Sturmian bounds for Li₂H₄⁹⁺ as a piece of the face-centred cubic lattice

Nuclei 1–6, of charges 1, 3, 1, 1, 3, 1, are fixed at (0,0,1), (1,1,1), (1,2,0), (2,1,0), (2,2,1) and (3,3,1), in units of 0.5/√2. An electron in ℝ³, at distances r₁, …, r₆ from them, has H = −½Δ − 1/r₁ − 3/r₂ − 1/r₃ − 1/r₄ − 3/r₅ − 1/r₆ in atomic units. We enclose its ground energy E.

Bounds are rounded outwards (lower ones down, upper ones up), and the ratios Mv/v up for E's lower bound and down for its upper one. Gaps and percentages of −E come from the printed bounds.

The point group C₂v makes the sites within {1,6}, {2,5} and {3,4} equivalent. The table gives the distances Rᵢⱼ, the potential of the other charges Zⱼ, and ⟨H⟩ (rounded up) in each nucleus's own 1s orbital. Distances, overlaps and matrices are shown rounded, but used unrounded.
site | to 1 | to 2 | to 3 | to 4 | to 5 | to 6 | Σ Zⱼ/Rᵢⱼ | 1s energy
1 | 0 | 0.5 | 0.866 | 0.866 | 1 | 1.5 | 12.0 | −7.50
2 | 0.5 | 0 | 0.5 | 0.5 | 0.5 | 1 | 13.0 | −15.9
3 | 0.866 | 0.5 | 0 | 0.5 | 0.5 | 0.866 | 16.3 | −8.32
Site 2 gives E ≤ −15.9, and merging all 10 units of charge gives E ≥ −50.

In the inner product of −½Δ + k²/2, k/rᵢ = Σₙ Pᵢₙ/n, where Pᵢₙ projects on the n² Sturmians of shell n about site i (hydrogen orbitals, all with exponent k). So H ≥ −k²/2 exactly when K = Σ ZᵢPᵢₙ/n is at most k (Birman–Schwinger). Past shell N, replacing 1/n by 1/(N+1) raises K and gives a lower bound on E, while replacing it by 0 gives an upper bound. As Σₙ Pᵢₙ = 1, either leaves a finite matrix.

For N = 1, K ≤ 5 + ½Σ ZᵢPᵢ₁, and that sum's nonzero eigenvalues are those of Mᵢⱼ = S(Rᵢⱼ)Zⱼ, with the overlap S(R) = (1+kR)e^(−kR). For a positive v, the top one lies between the least and greatest (Mv)ᵢ/vᵢ (Collatz–Wielandt). At k = 6.9, S(0.5) = 0.141, S(0.866) = 0.018, S(1) = 0.0080 and the rest are under 0.0005. Here are M, with its columns summed over equivalent sites, and a v:
M | 1,6 | 2,5 | 3,4 | v | Mv/v
1 | 1.000 | 0.448 | 0.035 | 1 | 1.932
2 | 0.149 | 3.424 | 0.283 | 2 | 3.640
3 | 0.035 | 0.848 | 1.141 | 1 | 2.872
So K ≤ 5 + 3.640/2 ≤ 6.9, and E ≥ −23.805.
For the upper bound, K ≥ Σ ZᵢPᵢ₁. At k = 4.5, S(0.5) = 0.343, S(0.866) = 0.099, S(1) = 0.061 and S(1.5) = 0.0091. Here are M, with its columns summed over equivalent sites, and a v:
M | 1,6 | 2,5 | 3,4 | v | Mv/v
1 | 1.009 | 1.211 | 0.199 | 1 | 5.039
2 | 0.404 | 4.028 | 0.685 | 3 | 4.618
3 | 0.199 | 2.055 | 1.343 | 2 | 4.524
So K reaches 4.524 ≥ 4.5, and E ≤ −10.125.

More shells, with k tuned, give these bounds in interval arithmetic. Only functions invariant under C₂v are needed, as the ground state is positive.
N | functions | tail 10/(N+1) | lower | upper | gap/(−E) | time
1 | 3 | 5 | −23.1 | −10.4 | 70% | 20 ms
2 | 12 | 10/3 | −19.2 | −15.1 | 22% | 10 ms
3 | 30 | 5/2 | −18.6 | −17.2 | 7.7% | 10 ms
4 | 60 | 2 | −18.39 | −17.90 | 2.7% | 20 ms
6 | 168 | 10/7 | −18.30 | −18.17 | 0.71% | 30 ms
8 | 360 | 10/9 | −18.277 | −18.216 | 0.33% | 0.1 s
12 | 1092 | 10/13 | −18.263 | −18.240 | 0.13% | 1.0 s
14 | 1680 | 2/3 | −18.260 | −18.245 | 0.082% | 2.4 s
From N = 8 to 14 the gap falls like N^−2.5. The upper bound passes site 2's −15.9 by N = 3. An uncertified Ritz calculation in 312 Gaussians gives −18.254.

A cut only misprices the weight beyond it. Here, uncertified, are the N = 14 trial state's weights ⟨Pᵢₙ⟩ in percent, the Gaussians' ⟨1/rᵢ⟩ = −∂E/∂Zᵢ, and the same derivative of the N = 2 lower bound.
site | n=1 | 2 | 3 | 4 | 5 | n>5 | ⟨1/rᵢ⟩ | at N=2
1 | 2.9 | 17.3 | 35.1 | 26.2 | 9.4 | 9.1 | 1.39 | 1.73
2 | 50.7 | 33.6 | 11.7 | 1.6 | 0.9 | 1.5 | 3.05 | 3.42
3 | 18.6 | 47.8 | 26.6 | 2.5 | 1.7 | 2.8 | 2.22 | 2.33
So ⟨−½Δ⟩ ≈ −18.25 + 2×1.39 + 6×3.05 + 2×2.22 ≈ 7.3. Cutting only some sites from 8 shells to 2 drops the lower bound from −18.28 to −18.76 for {1,6} (2.6% of −E), −18.46 for {2,5} (0.99%) and −18.38 for {3,4} (0.55%).

Changing the charge of {2,5}, at N = 8:
charge | E
0.75 | [−6.7288, −6.7234]
1.5 | [−10.054, −10.041]
2.25 | [−13.918, −13.889]
3 | [−18.277, −18.216]
3.75 | [−23.10, −22.97]
4.5 | [−28.34, −28.14]
E is concave in it, with slope −2⟨1/r₂⟩. So the chords from 3 to 2.25 and 3.75 prove 2.8 ≤ ⟨1/r₂⟩ ≤ 3.26.